Be³⁺ in a spherical cavity with a Robin wall: local-energy bounds

In atomic units, H = −½∇² − 4/r acts in the 3D continuum region r < 1, with ∂ψ/∂r = −0.25ψ at r = 1. Bound E, the lowest level with ℓ = 1, from both sides. Levels are counted within that sector.

Bounds are rounded outwards (lower ones down, upper ones up). Gaps come from the printed numbers.

Put r = x and write the radial function as r f(x). On 0 < x < 1,
  Hf = [−x f″ − 4f′ − 8f]/(2x).
The boundary condition is f′(1) = −(5/4)f(1). If f > 0 inside, E lies between the extremes of the local energy e = Hf/f (Barta). For e to stay finite, f needs f′(0) = −2f(0) (the cusp).

For f = a₀ + a₁x + a₂x² that means 2a₀ + a₁ = 0 and 5a₀ + 9a₁ + 13a₂ = 0, so f = 1 − 2x + x². It has a multiple zero at an end, and gives no two-sided bound.

Degree 5 allows:
  f = 22 − 44x + 47x² − 31x³ + 12x⁴ − 2x⁵,
  f′ = −44 + 94x − 93x² + 48x³ − 10x⁴,
  f″ = 94 − 186x + 144x² − 40x³,
  2x·Hf = −118x + 182x² − 88x³ − 16x⁴ + 16x⁵,
  e = (−59 + 91x − 44x² − 8x³ + 8x⁴)/(22 − 44x + 47x² − 31x³ + 12x⁴ − 2x⁵).
Expand both polynomials in x^j(1 − x)^(5 − j):
j | numerator | denominator | ratio
0 | −59 | 22 | −2.682
1 | −204 | 66 | −3.091
2 | −270 | 91 | −2.967
3 | −184 | 66 | −2.788
4 | −71 | 25 | −2.840
5 | −12 | 4 | −3.000
The denominators are positive, so f has no other zero and e is a weighted mean of the ratios. Rows 1 and 0, rounded outwards, prove −3.091 ≤ E ≤ −2.681. Subdivision sharpens that to −3.000 ≤ E ≤ −2.681, with e least at x = 1.

Degree 7 does better:
  f = 241 − 482x + 526x² − 389x³ + 217x⁴ − 92x⁵ + 27x⁶ − 4x⁷,
  f′ = −482 + 1052x − 1167x² + 868x³ − 460x⁴ + 162x⁵ − 28x⁶,
  f″ = 1052 − 2334x + 2604x² − 1840x³ + 810x⁴ − 168x⁵,
  2x·Hf = −1404x + 2794x² − 2964x³ + 1944x⁴ − 722x⁵ + 64x⁶ + 32x⁷,
  e = (−702 + 1397x − 1482x² + 972x³ − 361x⁴ + 32x⁵ + 16x⁶)/(241 − 482x + 526x² − 389x³ + 217x⁴ − 92x⁵ + 27x⁶ − 4x⁷).
Expand both polynomials in x^j(1 − x)^(7 − j):
j | numerator | denominator | ratio
0 | −702 | 241 | −2.9129
1 | −3517 | 1205 | −2.9187
2 | −7842 | 2695 | −2.9098
3 | −10053 | 3446 | −2.9173
4 | −7923 | 2716 | −2.9172
5 | −3826 | 1316 | −2.9073
6 | −1057 | 363 | −2.9118
7 | −128 | 44 | −2.9091
Rows 1 and 5, rounded outwards, prove −2.9187 ≤ E ≤ −2.9072. Subdivision sharpens that to −2.9149 ≤ E ≤ −2.9090, with e least near x = 0.19.

The next level in the sector is Δ ≈ 12.0 higher. Polynomials fitted to flatten e about a numerical solution's energy, checked exactly, give:
degree | lower | upper | gap/Δ | seconds
4 | −3.17 | −2.64 | 0.044 | 0.006
6 | −2.9149 | −2.9085 | 5.3e-4 | 0.01
8 | −2.911730 | −2.911685 | 3.8e-6 | 0.01
10 | −2.91170816 | −2.91170796 | 1.7e-8 | 0.02

At E ≈ −2.912 the eigenfunction's series begins 1 − 2x + 2.18x² − 1.62x³ + 0.916x⁴ − 0.419x⁵, and f/241 begins 1 − 2x + 2.18x² − 1.61x³ + 0.900x⁴ − 0.382x⁵. The printed f of degree 7 has ⟨r⟩ ≈ 0.7524, against 0.7523 for the eigenfunction (both uncertified). Its bounds are 4.9e-4 Δ apart, while its mean energy is only 2.0e-8 Δ above E (from unrounded values).

Local-energy bounds on the lowest level at four values of ℓ:
ℓ | lower | upper
0 | −8.400 | −8.399
1 | −2.912 | −2.911
2 | 1.044 | 1.045
3 | 5.926 | 5.927
So E lies above the lowest level of ℓ = 0, and below every level of ℓ = 2 and 3.